Is there a bond in the 13qσ state of OH⁸⁺?

An electron in ℝ³ has H = −½Δ − 8/r_A − 1/r_B in atomic units, with A and B fixed R apart. In ξ = (r_A+r_B)/R and η = (r_B−r_A)/R, the level that becomes 13q in the united atom, 13qσ, has axial angular momentum m = 0, no node in ξ and 12 nodes in η. With its energy E(R), does W = E + 8/R have a well, or dip under its limit at infinite R?

Bounds are rounded outwards (lower ones down, upper ones up), with the well's depth rounded down and distances after "good to" up. The percentage comes from the printed numbers.

The levels 1sσ, 2pσ, … differ only in η nodes and never cross. At large R the first 12 go to A's n = 1 to 11 and B's n = 1, so 13qσ ends at −2/9 on A, with n = 12 and parabolic numbers n₁ = 0, n₂ = 11. There W ≈ −2/9 + 7/R − 99/(4R²) − 5247/(8R³) (uncertified), which repels at long range through the charges 1 and 7 of the fragments.

With E = −2p²/R², 2r_Ar_B(H−E) is the sum of X = −∂(ξ²−1)∂ + p²(ξ²−1) − 9Rξ on ξ > 1 and Y = −∂(1−η²)∂ + p²(1−η²) − 7Rη on |η| < 1. X's lowest eigenvalue α and Y's 13th β grow with p and cancel at the level, so 13qσ lies above a trial energy exactly when α + β > 0 there. On Laguerre and Legendre series, X and Y are diagonal plus a sum of squares. Dropping the squares beyond a cut gives exact floors under α and β, and zeroing the coefficients beyond it gives ceilings.
An uncertified scan of the curve suggests three distances, and their energies the trial value W = −0.135, where p² = 4R + 0.0675R²:
R = 40, p² ≈ 268.00: α ≥ −340 and β ≥ 349, so α + β ≥ 9.
R = 50, p² ≈ 368.75: α ≤ −424.3 and β ≤ 423.9, so α + β ≤ −0.4.
R = 60, p² ≈ 483.00: α ≥ −509.3 and β ≥ 510.4, so α + β ≥ 1.1.
So W is under −0.135 at 50 but above it at 40 and 60, and has a minimum between. Shorter cuts at N Laguerre and L Legendre terms show how many that takes:
N | L | W(40) ≥ | W(50) ≤ | W(60) ≥ | well? | time
2 | 20 | −0.4357 | −0.0910 | −1.4515 | undecided | 10 ms
2 | 23 | −0.1942 | −0.1107 | −0.6573 | undecided | 10 ms
2 | 26 | −0.1631 | −0.1283 | −0.3686 | undecided | 10 ms
3 | 29 | −0.1193 | −0.1361 | −0.1626 | undecided | 10 ms
3 | 32 | −0.1191 | −0.1362 | −0.1329 | yes | 10 ms
4 | 32 | −0.1183 | −0.1362 | −0.1325 | yes | 10 ms

Closer triples narrow it. W(50) is at least 0.00055 under W(48) and 0.00091 under W(52). W(49) is at least 4.0×10⁻⁵ under W(48.8) and 6.1×10⁻⁶ under W(49.2). W(49.06) is at least 3.3×10⁻⁷ under W(49.04) and 7.9×10⁻⁸ under W(49.08). So a minimum lies within 0.02 of 49.06, where W ≤ −0.13654.

Here are more enclosures along 13qσ. The kinetic energy T, and W's slope, which the virial theorem gives as −(W+T)/R from unrounded values, are uncertified.
R | E | W + 2/9 | T | slope
29 | [−0.3134, −0.3133] | [0.1846, 0.1848] | 0.445 | −0.014
39 | [−0.3202, −0.3201] | [0.1071, 0.1073] | 0.249 | −0.0034
50 | [−0.2963, −0.2962] | [0.0859, 0.0861] | 0.115 | 0.00042
61 | [−0.2634, −0.2633] | [0.0899, 0.0901] | 0.116 | 0.00026
69.8 | [−0.2450, −0.2449] | [0.0918, 0.0920] | 0.199 | −0.00098
79 | [−0.2410, −0.2409] | [0.0824, 0.0826] | 0.213 | −0.00092
120 | [−0.2328, −0.2327] | [0.0560, 0.0562] | 0.219 | −0.00044

To cover the gaps between these points, note that the product RE falls as R grows, with slope −T. So a floor under E at R keeps W ≥ −0.142 inwards as far as (RE + 8)/(−0.142):
E(69.8) ≥ −0.245 gives RW ≥ −9.101, good to 64.1.
E(64.1) ≥ −0.257 gives RW ≥ −8.4737, good to 59.7.
E(59.7) ≥ −0.2666 gives RW ≥ −7.91602, good to 55.8.
E(55.8) ≥ −0.2772 gives RW ≥ −7.46776, good to 52.6.
E(52.6) ≥ −0.2872 gives RW ≥ −7.10672, good to 50.1.
E(50.1) ≥ −0.296 gives RW ≥ −6.8296, good to 48.1.
E(48.1) ≥ −0.3023 gives RW ≥ −6.54063, good to 46.1.
E(46.1) ≥ −0.3059 gives RW ≥ −6.10199, good to 43.
E(43) ≥ −0.312 gives RW ≥ −5.416, good to 38.2.
E(38.2) ≥ −0.322 gives RW ≥ −4.3004, good to 30.3.
E(30.3) ≥ −0.319 gives RW ≥ −1.6657, good to 12.
E(12) ≥ −0.246 gives RW ≥ 5.048, good to 0.
That is 12 steps. W ≥ −0.1375 takes 25 steps (0.4 s). W ≥ −0.1367 takes 50 steps (0.7 s).

So the least W for R ≤ 69.8 is in [−0.1367, −0.13654], a gap of 2.6% of the depth 0.00615 that comes next. Leaving the well outwards costs at least 0.00615 hartree, as W(69.8) ≥ −0.13039. Its bottom is at least 0.085 above −2/9, so this well is only metastable.